Band minimum with anisotropic spin–orbit coupling, in a rectangular lattice with plane group pm

A spin-½ particle in the infinite plane has H = p² + 0.6 p₁σy − 0.3 p₂σx + V, where p₁ and p₂ are the components of −i∇ along ∇x and across it (on the side of ∇y), and

V = 0.8 C₁ − 0.6 C₂ + 0.6 C₃
C₁ = sin y
C₂ = cos x cos y
C₃ = cos x sin y

The coordinates are the phases bᵢ·r of the cell's reciprocal basis, so ∇² = ∂x² + 1.5∂y², with energies in units of ħ²b₁²/2m. Reciprocal vectors G = (h, j) have integer entries, and |G|² = h² + 1.5j². Bound its least energy E₁ over all Bloch vectors.

Bounds are rounded outwards (lower ones down, upper ones up), and squared distances are rounded up. Percentages come from the printed numbers.

Term by term V ≥ −(0.8×1 + 0.6×1 + 0.6×1) = −2, and subdividing the cell proves V ≥ v = −1.53. First bound E₀, the least energy of p² + V, whose eigenfunction is positive and so fully symmetric.

function | t = p² | mean square
f₁ = 1 | 0 | 1
f₂ = cos x | 1 | 1/2
f₃ = sin y | 1.5 | 1/2
f₄ = cos x cos y | 2.5 | 1/4
f₅ = cos x sin y | 2.5 | 1/4
f₆ = cos 2y | 6 | 1/2
f₇ = cos x cos 2y | 7 | 1/4
f₈ = cos x sin 2y | 7 | 1/4

C₁f₁ = f₃
C₂f₁ = f₄
C₃f₁ = f₅
Vf₁ = 0.8 f₃ − 0.6 f₄ + 0.6 f₅
C₁f₃ = (1/2) f₁ − (1/2) f₆
C₂f₃ = (1/2) f₈
C₃f₃ = (1/2) f₂ − (1/2) f₇
Vf₃ = 0.4 f₁ + 0.3 f₂ − 0.4 f₆ − 0.3 f₇ − 0.3 f₈

Orthogonal to f₁ and f₃, p² + V ≥ t + v ≥ 1 − 1.53 = −0.53. So E = −0.596 is a lower bound if the Schur complement of p² + V − E on f₁ and f₃ is nonnegative. Each other function lowers that by at most the product of its couplings over t + v − E, which leaves [[a, b], [b, c]], with
a = 0.596 − 0.18/1.566 ≥ 0.481
c = 1.048 − 0.045/0.066 − 0.08/5.066 − 0.045/6.066 ≥ 0.3429
b = 0.4
As a > 0 and ac ≥ b², E₀ ≥ −0.596. From above, f₁ + u f₃ has energy (0.8 u + 0.75 u²)/(1 + 0.5 u²), and u = −0.47 gives E₀ ≤ −0.189. More functions give −0.27764 ≤ E₀ ≤ −0.27763.

Without V the least energy is min [p² − 0.6 |p|] = −0.09, so E₁ ≥ −1.6200. Multiplying the minimizing spinor plane wave by that eigenfunction gives E₁ ≤ E₀ − 0.09 ≤ −0.3676. Completing squares, H = (p₁ + 0.3σy)² + (p₂ − 0.15σx)² − 0.1125 + V. A gauge field, even a matrix one, can't bring the kinetic energy below that of the spinor's modulus, so this diamagnetic inequality gives E₁ ≥ E₀ − 0.1125 ≥ −0.3902. Or give a share s of p² to the spin terms and the rest to V, and add the two parts' least energies. These rows include the best of s = 0.1, 0.2, …, 0.9:

s | spin part ≥ | lattice part ≥ | E₁ ≥
0.2 | −0.4500 | −0.3407 | −0.7907
0.4 | −0.2250 | −0.4355 | −0.6605
0.6 | −0.1500 | −0.5837 | −0.7337

V's symmetries, with the spin turned to match, and time reversal leave 1/4 of the zone, a quadrilateral with corners Γ = (0, 0), X = (1/2, 0), Y = (0, 1/2) and S = (1/2, 1/2). Keep 82 spinor waves, and use H ≥ p² − 0.6 |p| − 1.53 on the rest, with |p| ≥ |G| − max |k|, in a Schur complement at energy 0.7, to get a lower matrix. Cut the domain into cells, and let μ be the lower matrix's least eigenvalue at k, which is at most the lowest band there. For any point c, μ − |k − c|² is concave in k, so its least value at the corners bounds the whole cell. With rounded entries, eight triangles give E₁ ≥ −0.3849:

corners | μ there | c | squared distance to c | least difference
Γ, Y, (1/4, 1/4) | −0.3071, −0.2424, −0.3415 | (0.07, 0.21) | 0.0711, 0.1311, 0.0348 | −0.3782
Γ, (1/4, 0), (1/8, 1/8) | −0.3071, −0.3748, −0.3455 | (0.23, 0.02) | 0.0535, 0.0010, 0.0276 | −0.3758
(1/8, 1/8), (1/4, 0), (1/4, 1/4) | −0.3455, −0.3748, −0.3415 | (0.25, 0.08) | 0.0187, 0.0096, 0.0434 | −0.3849
(1/4, 0), (3/8, 1/8), (1/4, 1/4) | −0.3748, −0.3623, −0.3415 | (0.25, 0.08) | 0.0096, 0.0187, 0.0434 | −0.3849
(1/4, 0), X, (3/8, 1/8) | −0.3748, −0.3434, −0.3623 | (0.31, 0.03) | 0.0050, 0.0375, 0.0178 | −0.3809
(1/4, 1/4), Y, S | −0.3415, −0.2424, −0.2626 | (0.27, 0.34) | 0.0126, 0.1113, 0.0913 | −0.3541
(1/4, 1/4), X, (1/2, 1/4) | −0.3415, −0.3434, −0.3151 | (0.38, 0.12) | 0.0423, 0.0360, 0.0398 | −0.3838
(1/4, 1/4), (1/2, 1/4), S | −0.3415, −0.3151, −0.2626 | (0.32, 0.3) | 0.0087, 0.0362, 0.0924 | −0.3550

Ritz's value at (19/64, 0), found by the bisection below, gives E₁ ≤ −0.376668. The slack is the distance to the best upper bound, as a share of E₀ − E₁ ≈ 0.0990. Now bisect the worst cell repeatedly, each half keeping its parent's bound if that is better. Here the corner values and distances aren't rounded.

method | E₁ ≥ | slack | time
diamagnetic | −0.3902 | 14% | –
sharing, s = 0.4 | −0.6605 | 287% | –
two triangles | −0.4467 | 71% | 15 ms
eight triangles | −0.3845 | 7.9% | 78 ms
30 triangles | −0.376708 | 0.040% | 0.3 s

So −0.376708 ≤ E₁ ≤ −0.376668. At Γ the band is at least −0.3071, so the minimum isn't there. The spin terms gain between 1.10 and 1.11 times what they do without V. At other couplings:

spin–orbit terms times | E₀ − E₁ | without V | a near-best k
0.5 | [0.0249, 0.0250] | 0.0225 | (0.15, 0)
1 | [0.0990, 0.0991] | 0.0900 | (0.30, 0)
1.5 | [0.2202, 0.2203] | 0.2025 | (0.45, 0)